Two electrons in an elliptic quantum dot

Two electrons in a trap with frequencies 1 and 2.5 have the relative Hamiltonian H = p² + ¼[x² + 6.25y²] + λ/r on ℝ², in oscillator units, with λ = 4. E₁ ≤ E₂ ≤ … are its triplet levels that are even in x and odd in y.

Bounds, including ρ, are rounded outwards (lower ones down, upper ones up). Gaps come from the printed numbers.

At λ = 0, the levels (i + ½) + 2.5(j + ½), with i even and j odd, begin with 4.25 at (0, 1), 6.25 at (2, 1), 8.25 at (4, 1), 9.25 at (0, 3) and 10.25 at (6, 1). The tangent 4/r ≥ 6/2.08 − 2r²/2.08³ takes 0.8890 off each squared trap frequency, leaving modes 0.3332 and 2.3154. So E₁ ≥ 6.524 from 2.8846 + 0.5 × 0.3332 + 1.5 × 2.3154 and E₂ ≥ 7.190 from 2.8846 + 2.5 × 0.3332 + 1.5 × 2.3154.

Trial functions are rᵏ sin lθ exp(−0.4r²), with θ the angle from the x axis and |l| ≤ k ≤ D. H sends rᵏ to (l² − k²)rᵏ⁻² + λrᵏ⁻¹ + (1.6k + 1.6)rᵏ + (0.9225 − 1.3125 cos²θ)rᵏ⁺², and between l = 1, 3 and 5, cos²θ has diagonal 1/4, 1/2, 1/2 and couplings 1/4 and 1/4.

Levels rise with λ, and if Eₙ₊₁ ≥ ρ, a state with mean η < ρ and variance σ² proves Eₙ ≥ η − σ²/(ρ − η). So start from E₅ ≥ 10.25, and raise λ while the Ritz value of E₄ (D = 28) stays under that.
λ | Ritz values just below η | η − σ²/(ρ − η) | from here on
1.4 | 5.38, 6.99, 8.86 | 10.2038 − (2.1×10⁻⁹)/(10.25 − 10.2038) | E₄ ≥ 10.203

At λ = 4, take ρ = 10.203. On the lowest three Ritz vectors, each negative eigenvalue μ of H − ρ against (H − ρ)² gives one of Lehmann's lower bounds ρ + 1/μ, from E₃ down. E₁'s gap is relative to its Coulomb shift 2.83.
D | functions | E₃ | E₂ | E₁ | σ² for E₁ | gap | time
4 | 6 | [7.49, 11.79] | [5.46, 9.36] | ≤ 7.283 | 0.71 | – | 7 ms
6 | 12 | [8.18, 10.84] | [7.03, 8.65] | ≤ 7.127 | 0.26 | – | 8 ms
8 | 20 | [8.38, 10.28] | [7.08, 8.44] | ≤ 7.091 | 0.064 | – | 10 ms
12 | 42 | [8.99, 9.98] | [8.344, 8.377] | [7.08359, 7.08425] | 0.0014 | 0.023% | 30 ms
16 | 72 | [9.924, 9.960] | [8.37430, 8.37454] | [7.0841596, 7.0841647] | 1.5×10⁻⁵ | 0.00018% | 0.15 s
24 | 156 | [9.9594947, 9.9595029] | [8.374520273, 8.374520297] | [7.084164015, 7.084164016] | 7.8×10⁻¹⁰ | 3.5×10⁻⁸% | 0.13 s
For E₁ alone, ρ = 7.190 would have served too. E₁'s trial state has weights 0.6259, 0.3114, 0.0552, 0.0067, 0.0007 in l = 1, 3, 5, 7, 9, and under 0.0001 in each other l.